Partition function of an Ising antiferromagnet on a small-world ring

Spins σ = ±1 on sites a to j have H = −ΣJσσ′ over 17 bonds.
J = −1: ab, ai, aj, bc, bf, cd, cg, ch, de, dh, di, ef, fg, fj, gh, hi, ij
Bound ln Z at kT = 2.

Bounds are rounded outwards (lower ones down, upper ones up), and the gaps between them come from the printed numbers.

As a trial state, keep only the tree aj, bc, bf, cd, de, di, fg, fj, gh. Correlations multiply along it, with t = tanh(1/2) = 0.4621, so the other bonds' J⟨σσ⟩ are: ab via jf, t³; ai via jfbcd, −t⁶; cg via bf, t³; ch via bfg, −t⁴; dh via cbfg, t⁵; ef via dcb, −t⁴; hi via gfbcd, −t⁶; ij via dcbf, t⁵. Gibbs–Bogoliubov adds (2t³ − 2t⁴ + 2t⁵ − 2t⁶)/T to 10 ln 2 + 9 ln cosh(1/2), so ln Z ≥ 8.076. Retuning the tree's correlations gives 8.110, with bf moving most, to −0.63.

If a random tree contains each bond with probability ρ, then H is the mean of tree models with couplings J/ρ, and convexity bounds ln Z from above. With the two trees
ab, bc, cg, ch, dh, di, ef, fj, ij
ai, aj, bf, cd, de, dh, fg, gh, hi
equally likely, ln Z ≤ 10 ln 2 + 8 ln cosh(1) + ln cosh(1/2) ≤ 10.522. Over all 5,288 spanning trees, ρ is the effective resistance: it runs from about 0.43 on ch to about 0.65 on de. The unrounded values give 10.486.

Any n sites can hold Σρ ≤ n − 1, and within that limit the best ρ evens out |J|/ρ. The densest part is the whole graph, with Σ|J| = 17 for nine tree bonds. So ln Z ≤ 10 ln 2 + 9 ln cosh(17/18) ≤ 10.461, whatever the signs.

Splitting Z by the relative signs of some spins merges them into one, which feels the sum of their fields. Each line bounds one branch's ln Z with its own best ρ, after any constant ΣJσσ′/T among the merged spins.
d = h: field −2c − e − g − 2i; −1/2 + 9 ln 2 + 8 ln cosh(1) ≤ 9.2086
d = −h: field −e + g; 1/2 + 9 ln 2 + 8 ln cosh(3/4) ≤ 8.8045
d = h = c: field −b − e − 2g − 2i; −3/2 + 8 ln 2 + 7 ln cosh(1) ≤ 7.0817
d = h = −c: field b − e − 2i; 1/2 + 8 ln 2 + ln cosh(1) + 5 ln cosh(9/10) + ln cosh(1/2) ≤ 8.3983
d = −h = c: field −b − e; 1/2 + 8 ln 2 + 6 ln cosh(3/4) + ln cosh(1/2) ≤ 7.7149
d = −h = −c: field b − e + 2g; 1/2 + 8 ln 2 + ln cosh(1) + 6 ln cosh(5/6) ≤ 8.3582
d = h = c = f: field −2b − 2e − 3g − 2i − j; −3/2 + 7 ln 2 + ln cosh(3/2) + 4 ln cosh(9/8) + ln cosh(1) ≤ 6.7695
d = h = c = −f: field −g − 2i + j; −3/2 + 7 ln 2 + 3 ln cosh(1) + 2 ln cosh(1/2) ≤ 4.8937
d = h = −c = f: field −2e − g − 2i − j; 1/2 + 7 ln 2 + 4 ln cosh(1) + 2 ln cosh(1/2) ≤ 7.3274
d = h = −c = −f: field 2b + g − 2i + j; 1/2 + 7 ln 2 + 4 ln cosh(9/8) + ln cosh(1/2) ≤ 7.6004
d = −h = c = f: field −2b − 2e − g − j; 1/2 + 7 ln 2 + 2 ln cosh(1) + 3 ln cosh(5/6) + ln cosh(1/2) ≤ 7.2793
d = −h = c = −f: field g + j; 1/2 + 7 ln 2 + 2 ln cosh(3/4) + 3 ln cosh(1/2) ≤ 6.2290
d = −h = −c = f: field −2e + g − j; 1/2 + 7 ln 2 + ln cosh(1) + 2 ln cosh(3/4) + 3 ln cosh(1/2) ≤ 6.6627
d = −h = −c = −f: field 2b + 3g + j; 1/2 + 7 ln 2 + ln cosh(3/2) + ln cosh(1) + 3 ln cosh(5/6) ≤ 7.5809
The table sums Z over these branches and those of further splits, giving each its own retuned tree for the lower bound. The spins are picked greedily for the upper bound, in an untimed search. Gaps are relative to ln Z − 10 ln 2, which by enumeration is 1.703.
spins merged | ln Z ≥ | ln Z ≤ | gap | time
dh | 8.303 | 9.720 | 83% | 0.1 s
dhc | 8.380 | 9.404 | 60% | 0.2 s
dhcf | 8.540 | 9.130 | 35% | 0.2 s
dhcfa | 8.606 | 8.931 | 19% | 0.2 s
dhcfai | 8.634 | 8.635 | 0.059% | 0.06 s

Of four rings of 3 bonds, all are frustrated; of four rings of 4 bonds, none is frustrated. Enumeration gives the levels −9 (×20), −7 (×40), −5 (×96), −3 (×194), … and ln Z = 8.634. Bethe's choice ρ = 1 gives 8.973, which the bounds already show to be too high. At other temperatures, without branching, ln Z is bounded as follows.
T | tree ≥ | exact | reweighted ≤
8 | 7.00 | 7.06 | 7.19
4 | 7.21 | 7.41 | 7.90
1 | 11.55 | 12.32 | 17.90
1/2 | 20.13 | 21.03 | 34.70